Lowest level of a quantum-well structure with 150 meV barriers

In this cross-section the outer rectangles reach to infinity. The inner columns are 3, 4 and 5 nm wide, and the inner row is 6 nm high.

  1   [2]   3   [4]   5
  6   [7]  [8]  [9]  10
 11   12   13   14   15

Brackets mark the well material, with V = 0 and effective mass m = 0.067. Elsewhere V = 150 meV and m = 0.084. Bound the lowest level E of −∇·c∇ + V in the plane, where c = (38.1/m) meV·nm², and its binding energy below the continuum of the quantum wells. Then bound the probabilities of some well-occupied rectangles.

Bounds, including those on the binding energy and probabilities, are rounded outwards (lower ones down, upper ones up). Gaps, binding energies and the probabilities' ranges come from the printed bounds.

In meV and nm, c = 568.7 in the well and 453.6 outside. Motion along any one column or row costs at least that line's one-dimensional lowest level ε.

line | well widths | ε ≥
column 1, 6, 11 | no well | 150
column 2, 7, 12 | unbounded | 0
column 3, 8, 13 | 6 nm | 50.7
column 4, 9, 14 | unbounded | 0
column 5, 10, 15 | no well | 150
row 1, 2, 3, 4, 5 | 3 nm and 5 nm | 59.9
row 6, 7, 8, 9, 10 | 12 nm | 20.8
row 11, 12, 13, 14, 15 | no well | 150

The outermost lines put the continuum's edge between 59.9741 and 59.9742. With ε as the potential along the other axis, and the smaller c throughout, the adiabatic bound is E ≥ 38.1 by columns and 51.2 by rows. Hard walls around a 12×6 nm rectangle give E ≤ 568.7×5π²/144 ≤ 194.9, too high to show binding.

Hersch's method gives each shared border its own number p, and adds p∫ψ² over that border to the energy on one side and −p∫ψ² on the other, which changes nothing in total. Each rectangle then separates into intervals with these Robin coefficients at their ends (c∂ψ/∂n + pψ = 0), and E is at least the lowest rectangle's level. The table gives each interval's two coefficients and its ground state, with rounded constants and coordinates measured within the rectangle, and adds up the exact levels, each rounded down.

rectangle | x ends: ground state | y ends: ground state | level ≥
1 | (open, −202): exp(0.445x) | (−50, open): exp(−0.110y) | 150 − 90.0 − 5.6 = 54.4
2 | (202, 52): cos(0.350x − 0.79) | (−92, open): exp(−0.162y) | 69.5 − 14.9 = 54.6
3 | (−52, −160): cosh(0.406x − 0.29) | (−96, open): exp(−0.212y) | 150 − 74.7 − 20.4 = 54.9
4 | (160, 206): cos(0.316x − 0.73) | (−36, open): exp(−0.0633y) | 56.8 − 2.3 = 54.5
5 | (−206, open): exp(−0.454x) | (−18, open): exp(−0.0397y) | 150 − 93.6 − 0.8 = 55.6
6 | (open, −232): exp(0.511x) | (140, 50): cos(0.230y − 0.93) | 150 − 118.7 + 23.9 = 55.2
7 | (232, −74): sin(0.176x + 0.41) | (216, 92): cos(0.257y − 0.98) | 17.5 + 37.4 = 54.9
8 | (74, 0): cos(0.166(4−x)) | (226, 96): sin(0.261y + 0.58) | 15.6 + 38.6 = 54.2
9 | (0, 226): cos(0.215x) | (222, 36): sin(0.222y + 0.52) | 26.2 + 28.0 = 54.2
10 | (−226, open): exp(−0.498x) | (148, 18): sin(0.202y + 0.55) | 150 − 112.7 + 18.4 = 55.7
11 | (open, −152): exp(0.335x) | (open, −140): exp(0.309y) | 150 − 51.0 − 43.3 = 55.7
12 | (152, −60): sin(0.139x + 0.39) | (open, −216): exp(0.476y) | 150 + 8.7 − 102.9 = 55.8
13 | (60, 16): cos(0.194x − 0.60) | (open, −226): exp(0.498y) | 150 + 17.1 − 112.7 = 54.4
14 | (−16, 146): sin(0.175(5−x) + 0.50) | (open, −222): exp(0.489y) | 150 + 13.8 − 108.7 = 55.1
15 | (−146, open): exp(−0.322x) | (open, −148): exp(0.326y) | 150 − 47.0 − 48.3 = 54.7

Hence E ≥ 54.2, set by rectangles 8 and 9. Subdividing tightens this. Each row below uses the optimal p on its grid for the lower bound, and Rayleigh–Ritz with piecewise biquadratic functions for the upper one. Those end in exponential tails.

parts per inner side | per open side | numbers p | lower | upper | gap/binding | time
1 | 1 | 22 | 54.60 | 57.27 | 62% | 5 ms
2 | 2 | 104 | 55.39 | 55.95 | 13% | 10 ms
4 | 4 | 448 | 55.597 | 55.692 | 2.2% | 30 ms
8 | 8 | 1856 | 55.646 | 55.667 | 0.49% | 0.1 s
16 | 17 | 8068 | 55.6597 | 55.6643 | 0.11% | 0.7 s

It binds by 4.3098 to 4.3145 meV (the table divides by the first), where the adiabatic bound allows 8.8 and the certificate 5.8.

Add a potential ±v where the ground state has probability P. As a trial state it gives E(±v) ≤ E ± vP, so with E ≤ 55.6643, Hersch's lower bounds on E(+v) and E(−v) confine P.

place | v | E(+v) ≥ | E(−v) ≥ | proved range of P | best trial state
4 | 1 | 55.9340 | 55.3456 | 26.9% to 31.9% | 29.4%
9 | 2 | 56.0935 | 55.1811 | 21.4% to 24.2% | 22.8%
8 | 2 | 56.0387 | 55.2378 | 18.7% to 21.4% | 20.0%
3 | 5 | 56.0305 | 55.2447 | 7.3% to 8.4% | 7.9%
the barrier | 5 | 56.5165 | 54.7496 | 17.0% to 18.3% | 17.7%